A rank-one comparison for the transverse-field Ising model on a star with four arms

Each site has a spin ½ with Pauli matrices X, Y, Z, and a string is a product of these. Enclose the lowest eigenvalue E₀ of
  (a) H = 2Z₁Z₂ + 2Z₁Z₃ + 2Z₁Z₄ + 2Z₁Z₅ − 5X₁ − 5X₂ − 5X₃ − 5X₄ − 5X₅
  (b) H = 2Z₁Z₂ + 2Z₁Z₃ + 2Z₁Z₄ + 2Z₁Z₅ − 5X₁ − 4X₂ − 4X₃ − 4X₄ − 4X₅
  (c) H = 2Z₁Z₂ + 2Z₁Z₃ + 2Z₁Z₄ + Z₁Z₅ − 5X₁ − 5X₂ − 5X₃ − 5X₄ − 4X₅

Bounds, including intermediate ones, are rounded outwards (lower ones down, upper ones up). Percentages come from the rounded numbers as printed.

(a) Write H = T + V, with T the field. Flipping all spins changes neither. In the Z basis and in binary order from all up, with the first spin kept up, V = 8, 4, 4, 0, 4, 0, 0, −4, 4, 0, 0, −4, 0, −4, −4, −8. Adding the two minima gives E₀ ≥ −25 − 8 = −33.

By Perron–Frobenius the ground state is even under that flip, and an even excitation of T's ground state φ reverses at least two X's. In the even sector, T's lowest level is −25 and its next is Δ = 2(5 + 5) = 20 higher, so there T ≥ −5 − 20|φ⟩⟨φ|. With D = V + 20.82, this gives H + 25.82 ≥ D − Δ|φ⟩⟨φ|. As D is positive, the right side is nonnegative just when ⟨φ|D⁻¹|φ⟩ ≤ 1/Δ, and φ weights all configurations equally. Counting equal values of V together, 16⟨φ|D⁻¹|φ⟩ is
  1/12.82 + 4/16.82 + 6/20.82 + 4/24.82 + 1/28.82 ≤ 0.7999 ≤ 16/20,
which proves E₀ ≥ −25.82.

For an upper bound, start from the state with X₁ = X₂ = X₃ = X₄ = X₅ = 1. With c = cos θ and s = sin θ, U = exp(iθG/2) has U†PU = cP + i·sPG if P anticommutes with G. Apply U in turn for
  G = Y₁Z₂, c₁ = 40/41, s₁ = −9/41
  G = Z₁Y₅, c₂ = 40/41, s₂ = −9/41
  G = Z₁Y₃, c₃ = 40/41, s₃ = −9/41
  G = Z₁Y₄, c₄ = 40/41, s₄ = −9/41
Only products of the fixed strings have nonzero means in the starting state, so ⟨Z₁Z₂⟩ = s₁ = −9/41, ⟨Z₁Z₃⟩ = s₃ = −9/41, ⟨Z₁Z₄⟩ = s₄ = −9/41, ⟨Z₁Z₅⟩ = s₂ = −9/41, ⟨X₁⟩ = c₁c₂c₃c₄ = 2560000/2825761, ⟨X₂⟩ = c₁ = 40/41, ⟨X₃⟩ = c₃ = 40/41, ⟨X₄⟩ = c₄ = 40/41, ⟨X₅⟩ = c₂ = 40/41. This gives ⟨H⟩ = 2·(−9/41) + 2·(−9/41) + 2·(−9/41) + 2·(−9/41) − 5·(2560000/2825761) − 5·(40/41) − 5·(40/41) − 5·(40/41) − 5·(40/41) ≤ −25.7980.

Hence −25.82 ≤ E₀ ≤ −25.7980, a gap of 2.8% of the trial energy's depth below the lowest level of the field alone (at −25). Numerically (uncertified) E₀ ≈ −25.8151, so the upper bound has 78% of the slack.

(b) Now V = 8, 4, 4, 0, 4, 0, 0, −4, 4, 0, 0, −4, 0, −4, −4, −8. Adding the two minima gives E₀ ≥ −21 − 8 = −29.

In the even sector, T's lowest level is −21 and its next is Δ = 2(4 + 4) = 16 higher, so there T ≥ −5 − 16|φ⟩⟨φ|. With D = V + 17.04, this gives H + 22.04 ≥ D − Δ|φ⟩⟨φ|. Then 16⟨φ|D⁻¹|φ⟩ is
  1/9.04 + 4/13.04 + 6/17.04 + 4/21.04 + 1/25.04 ≤ 0.9996 ≤ 16/16,
which proves E₀ ≥ −22.04.

For an upper bound, start from the state with X₁ = X₂ = X₃ = X₄ = X₅ = 1. Apply U in turn for
  G = Y₁Z₂, c₁ = 40/41, s₁ = −9/41
  G = Z₁Y₅, c₂ = 40/41, s₂ = −9/41
  G = Z₁Y₃, c₃ = 40/41, s₃ = −9/41
  G = Z₁Y₄, c₄ = 40/41, s₄ = −9/41
Then ⟨Z₁Z₂⟩ = s₁ = −9/41, ⟨Z₁Z₃⟩ = s₃ = −9/41, ⟨Z₁Z₄⟩ = s₄ = −9/41, ⟨Z₁Z₅⟩ = s₂ = −9/41, ⟨X₁⟩ = c₁c₂c₃c₄ = 2560000/2825761, ⟨X₂⟩ = c₁ = 40/41, ⟨X₃⟩ = c₃ = 40/41, ⟨X₄⟩ = c₄ = 40/41, ⟨X₅⟩ = c₂ = 40/41. This gives ⟨H⟩ = 2·(−9/41) + 2·(−9/41) + 2·(−9/41) + 2·(−9/41) − 5·(2560000/2825761) − 4·(40/41) − 4·(40/41) − 4·(40/41) − 4·(40/41) ≤ −21.8956.

Hence −22.04 ≤ E₀ ≤ −21.8956, a gap of 16% of the trial energy's depth below the lowest level of the field alone (at −21). Numerically E₀ ≈ −21.9175, so the lower bound has 85% of the slack.

(c) Now V = 7, 5, 3, 1, 3, 1, −1, −3, 3, 1, −1, −3, −1, −3, −5, −7. Adding the two minima gives E₀ ≥ −24 − 7 = −31.

In the even sector, T's lowest level is −24 and its next is Δ = 2(4 + 5) = 18 higher, so there T ≥ −6 − 18|φ⟩⟨φ|. With D = V + 18.74, this gives H + 24.74 ≥ D − Δ|φ⟩⟨φ|. Then 16⟨φ|D⁻¹|φ⟩ is
  1/11.74 + 1/13.74 + 3/15.74 + 3/17.74 + 3/19.74 + 3/21.74 + 1/23.74 + 1/25.74 ≤ 0.8887 ≤ 16/18,
which proves E₀ ≥ −24.74.

For an upper bound, start from the state with X₁ = X₂ = X₃ = X₄ = X₅ = 1. Apply U in turn for
  G = Y₁Z₂, c₁ = 40/41, s₁ = −9/41
  G = Z₁Y₄, c₂ = 40/41, s₂ = −9/41
  G = Z₁Y₃, c₃ = 40/41, s₃ = −9/41
Then ⟨Z₁Z₂⟩ = s₁ = −9/41, ⟨Z₁Z₃⟩ = s₃ = −9/41, ⟨Z₁Z₄⟩ = s₂ = −9/41, ⟨Z₁Z₅⟩ = 0, ⟨X₁⟩ = c₁c₂c₃ = 64000/68921, ⟨X₂⟩ = c₁ = 40/41, ⟨X₃⟩ = c₃ = 40/41, ⟨X₄⟩ = c₂ = 40/41, ⟨X₅⟩ = 1. This gives ⟨H⟩ = 2·(−9/41) + 2·(−9/41) + 2·(−9/41) − 5·(64000/68921) − 5·(40/41) − 5·(40/41) − 5·(40/41) − 4 ≤ −24.5942.

Hence −24.74 ≤ E₀ ≤ −24.5942, a gap of 25% of the trial energy's depth below the lowest level of the field alone (at −24). Numerically E₀ ≈ −24.6648, so the lower bound has 52% of the slack.